Two atoms in a one-dimensional trap with a point barrier

Atoms A and B of masses 3 and 1 move on a continuous line, each in a harmonic trap with ħ = ω = 1, at whose centre sits a fixed point barrier C. Pairs repel by gδ(x − x′), with g(AB) = 1, g(AC) = 0.5 and g(BC) = 5. E is the second level of odd parity.

Bounds are rounded outwards (lower ones down, upper ones up). Gaps come from the printed numbers.

In mass-scaled coordinates this is a plane oscillator, where a pair of reduced mass μ makes a δ line of strength γ = g√μ: 1√(3/4) = 0.86603 for AB, 0.5√3 = 0.86603 for AC and 5√1 = 5.0000 for BC. Each ordering fills a wedge of angle φ, with cos²φ = (3/4) × 3/3² = 1/4 (60.00°) for BAC, cos²φ = (3/4) × 1/1² = 3/4 (30.00°) for ABC and φ = 90° for ACB. Free levels are 2, 2, 4, 4, 4, 4, 6, 6, …, and hard cores on all three pairs give 1 + 180°/60.00° in BAC, so 2 ≤ E ≤ 4.

In the free states with (1, 0) and (0, 1) quanta along and across AB, √π V = 0.86603 × [[1, 0], [0, 0]] + 0.86603 × [[1/4, 0.4330], [0.4330, 3/4]] + 5.0000 × [[3/4, −0.4330], [−0.4330, 1/4]] ≈ [[4.833, −1.790], [−1.790, 1.900]], with eigenvalues 1.052 and 5.681, so first order estimates 2 + 5.681/√π = 5.205, beyond even the hard-core value.

Weinstein weakens each line by letting it act on only n Hermite modes. With G their free resolvent, each negative eigenvalue of 1/γ + G(ε) is a level lifted above ε. Take ε = 3.03 and the mode x exp(−x²/2), which leaves 1.53 for the motion across. On one line G = Γ(−0.515)/2Γ(−0.015) = 0.02636. Between lines whose directions differ by θ, √π G = Σⱼ C(2j, j) 4⁻ʲ cos²ʲ⁻¹θ (cos²θ − 2j sin²θ)/(2j + 2 − ε):
AB and AC, θ = 60.00°: √(1/4) × [−1/1.03 − (5/8)/0.97 − (33/128)/2.97 − (85/1024)/4.97 − 0.0246/6.97 + …], so the whole series gives G = −0.48612
AB and BC, θ = 30.00°: √(3/4) × [−1/1.03 + (1/8)/0.97 − (9/128)/2.97 − (135/1024)/4.97 − 0.144/6.97 + …], so G = −0.47278
AC and BC, θ = 180° − 90.00°: G = 0 at a right angle.
On AB, AC and BC, 1/γ + G = [[1.15470 + 0.02636, −0.48612, −0.47278], [−0.48612, 1.15470 + 0.02636, 0], [−0.47278, 0, 0.20000 + 0.02636]], with eigenvalues −0.0012, 0.843 and 1.75. Of two free levels under 3.03, one can stay, so E ≥ 3.03. At 3.08, [[1.224, −0.484, −0.448], [−0.484, 1.224, 0], [−0.448, 0, 0.270]] lifts zero of two, too few.

Rayleigh–Ritz with polynomials in each wedge's polar coordinates gives upper bounds. Gaps are relative to the shift from 2, about 1.06.
n | trial functions | lower | upper | gap | time
1 | 6 | 3.03 | 3.43 | 38% | 0.11 s
2 | 18 | 3.0548 | 3.0633 | 0.80% | 0.13 s
4 | 60 | 3.05636 | 3.05657 | 0.020% | 0.17 s
8 | 126 | 3.056529 | 3.056557 | 0.0026% | 0.30 s
16 | 270 | 3.0565521 | 3.0565564 | 0.00041% | 0.70 s
32 | 432 | 3.05655565 | 3.05655639 | 7.0×10⁻⁵% | 2.6 s
So 3.05655565 ≤ E ≤ 3.05655639. Eight modes give 2.796 without AB (whose trial ⟨V⟩ is 0.188), 3.021 without AC (whose trial ⟨V⟩ is 0.037) and 2.579 without BC (whose trial ⟨V⟩ is 0.130).

The same methods enclose the other low levels of this symmetry.
level | free | bounds (lower at n = 8) | all cores hard
lowest | 2 | [2.429520, 2.429525] | 1 + 180°/90.00° ≈ 3.000 in ACB
third | 4 | [4.368664, 4.368675] | 3 + 180°/90.00° ≈ 5.000 in ACB
fourth | 4 | [4.472012, 4.472014] | 1 + 360°/90.00° ≈ 5.000 in ACB
fifth | 4 | [4.876317, 4.876353] | 3 + 180°/60.00° ≈ 6.000 in BAC
sixth | 4 | [5.058778, 5.058845] | 1 + 360°/60.00° ≈ 7.000 in BAC

Scaling all couplings:
g(AB), g(AC), g(BC) | lower at n = 16 | upper
0.1, 0.05, 0.5 | 2.2713560 | 2.2713562
0.5, 0.25, 2.5 | 2.8017679 | 2.8017698
2, 1, 10 | 3.3024655 | 3.3024729
10, 5, 50 | 3.7916317 | 3.7916400